Gap of a valence-bond solid of spins 3/2, 1 and 2

An infinite chain repeats the sites A, B, C, D, E, F, of spins 3/2, 1, 1, 3/2, 2, 2. H = Σhᵢ has P(5/2) on AB, P(2) on BC, P(5/2) on CD, 2P(5/2) + P(7/2) on DE, 2P(3) + P(4) on EF and 2P(5/2) + P(7/2) on FA, where P(J) projects two neighbours on total spin J. Bound the bulk gap Δ.

All bounds are rounded outwards (lower ones down, upper ones up). The percentage width comes from the printed bounds, as does the percentage after “at least”, which is rounded down.

The ground state Ω has n = 1, 1, 1, 2, 2, 2 spin-½ singlets on AB, BC, CD, DE, EF, FA, which caps J at 3/2, 1, 3/2, 3/2, 2, 3/2, and is unique by the AKLT argument. With x = Sᵢ·Sᵢ₊₁:
AB, CD: J = 1/2, 3/2, 5/2 has x = −5/2, −1, 3/2, so h = (2x + 5)(x + 1)/20
BC: J = 0, 1, 2 has x = −2, −1, 1, so h = (x + 2)(x + 1)/6
DE, FA: J = 1/2, 3/2, 5/2, 7/2 has x = −9/2, −3, −1/2, 3, so h = −(2x + 9)(x + 3)(16x − 55)/630
EF: J = 0, 1, 2, 3, 4 has x = −6, −5, −3, 0, 4, so h = −(x + 6)(x + 5)(x + 3)(13x − 56)/2520

Upper bounds. The single mode ΣuᵢSᵢᶻΩ is orthogonal to Ω. Sᵢᶻ raises a bond's total spin J by at most 1, so the bond costs K|uᵢ − uᵢ₊₁|², with K the product of the top J's probability, the mean squared matrix element and the first penalty. Correlations are ⟨SᵢᶻSⱼᶻ⟩ = (Sᵢ+1)(Sⱼ+1)/3 times −n/(n+2) for each bond between.
bond | J: probability | squared element | K | −n/(n+2)
AB | 1/2: 4/9, 3/2: 5/9 | 3/2 → 5/2: 3/10 | 1/6 | −1/3
BC | 0: 1/3, 1: 2/3 | 1 → 2: 5/18 | 5/27 | −1/3
CD | 1/2: 4/9, 3/2: 5/9 | 3/2 → 5/2: 3/10 | 1/6 | −1/3
DE | 1/2: 1/2, 3/2: 1/2 | 3/2 → 5/2: 7/10 | 7/10 | −1/2
EF | 0: 1/5, 1: 9/20, 2: 7/20 | 2 → 3: 4/5 | 14/25 | −1/2
FA | 1/2: 1/2, 3/2: 1/2 | 3/2 → 5/2: 7/10 | 7/10 | −1/2
For uᵢ = (−1)ⁱ a cell has energy 6692/675 and squared norm 3415/129, so Δ ≤ 0.375. Multiplying uᵢ by 2, 5, 5, 2, 2, 2 on A, B, C, D, E, F changes these to 44693/675 and 122624/645, so Δ ≤ 0.349. Optimizing a plane wave that alters Ω's matrix-product tensors on 1, 2, 3 sites (23, 85, 273 parameters, 0.2 s) gives Δ ≤ 0.336, 0.294, 0.2884 at a phase per cell of 0. On 2 sites, waves with Sᶻ = 0, 1, 2 give 0.294, 0.294, 0.752.

On three sites the penalized spins of the two bonds overlap by 6j symbols. The lowest sectors of h₁ + h₂ with several states in which both bonds can be penalized:
sites | total spin | bond spins | overlaps | least nonzero level
ABC | 3/2 | 5/2 × 2 | [[√5/10]] | 20E² − 40E + 19 = 0, E = (10 − √5)/10
ABC | 5/2 | 5/2 × 2 | [[√30/10]] | 10E² − 20E + 7 = 0, E = (10 − √30)/10
CDE | 3/2 | 5/2 × 5/2 | [[3/10]] | 50E² − 150E + 91 = 0, E = (15 − √43)/10
CDE | 5/2 | 5/2 × 5/2,7/2 | [[6√14/35,1/√35]] | 175E³ − 700E² + 726E − 196 = 0, E = 0.4270
CDE | 7/2 | 5/2 × 5/2,7/2 | [[3√105/35,2√70/35]] | 35E² − 140E + 113 = 0, E = (70 − 3√105)/35
DEF | 3/2 | 5/2,7/2 × 3 | [[3√21/35], [√7/35]] | 175E³ − 875E² + 1290E − 588 = 0, E = 0.9732
DEF | 5/2 | 5/2,7/2 × 3,4 | [[13√14/70,3√30/70], [3√42/70,√10/70]] | 12250E⁴ − 73500E³ + 132325E² − 89860E + 18816 = 0, E = 0.3800
DEF | 7/2 | 5/2,7/2 × 3,4 | [[2√105/35,4/7], [√70/14,√6/14]] | 490E³ − 2940E² + 5013E − 2466 = 0, E = 0.8773
BCD has the same least levels as ABC.
FAB has the same least levels as CDE.
EFA has the same least levels as DEF.
Over all sectors, listed or not, the nonzero levels are at least 0.4522 on ABC and BCD; 0.427 on CDE and FAB; 0.3799 on DEF and EFA. As H² ≥ Σ(hᵢ + hᵢ₊₁)² − Σhᵢ², and h² is at most its largest weight times h, H² ≥ γH holds with γ, set by EF, equal to 0.3799 + 0.3799 − 2, which is not positive.

Lower bounds. Let εₘ be the least nonzero level of m consecutive terms with open ends. Terms more than 1 apart commute, so their products are ≥ 0, and ‖h‖ ≤ 2. Squaring the block and adding its translates, as Knabe did, then gives Δ ≥ (mεₘ − 2)/(m − 1), which no length below makes positive. Gosset and Mozgunov's weights j(m + 1 − j) on the terms give (28/27)(ε₆ − 3/14) at m = 6. More flexibly, a semidefinite program makes Σᵢⱼhᵢhⱼ/(m − |i − j|) − γΣhᵢ/m + Y⊗1 − 1⊗Y ≥ 0 on the block, where Y acts on the excited states of m − 1 terms, within each total spin. Over all translates Y cancels and only distant products are missing, so H² ≥ γH and Δ ≥ γ.
m | largest matrix | εₘ ≥ | its total spin and sites | Gosset–Mozgunov | unknowns in Y | γ | seconds
2 | 4 | 0.3799 | 5/2, DEF | none | 9 | fails (≈ −0.57) | 0.05
3 | 13 | 0.3524 | 1, DEFA | none | 98 | 0.173 | 0.3
4 | 36 | 0.3333 | 2, CDEFA | none | 998 | 0.2791 | 1
5 | 101 | 0.3275 | 2, CDEFAB | 0.0457 | – | not run | 0.2
6 | 415 | 0.3169 | 2, BCDEFAB | 0.106 | – | not run | 2

What mattered at m = 4. Each version of that inequality is limited by a worst block state (uncertified), whose products at distance 0, 1, … add up to about the best γ, in units of its energy. With Y = 0 it has 17, 33, 33, 17% of its energy on successive terms (averaged over degenerate states), whereas Y forces equal shares, on average over where the block starts.
version | % of its energy in the leading parts of h | products by distance | γ
Y = 0 | EF(3): 40, DE(5/2): 20, FA(5/2): 20, AB(5/2): 7, the rest: 13 | 1.809, −2.106, 0.255, 0.009 | none
no products beyond distance 1 | EF(3): 31, DE(5/2): 19, FA(5/2): 19, AB(5/2): 10, the rest: 21 | 1.690, −1.783 | none
full | EF(3): 20, AB(5/2): 18, CD(5/2): 18, DE(5/2): 14, the rest: 30 | 1.484, −1.376, 0.163, 0.008 | 0.2791

So 0.2791 ≤ Δ ≤ 0.2884, a width of 3.2% of the upper bound. The bound from the best explicit u above is too high by at least 21%.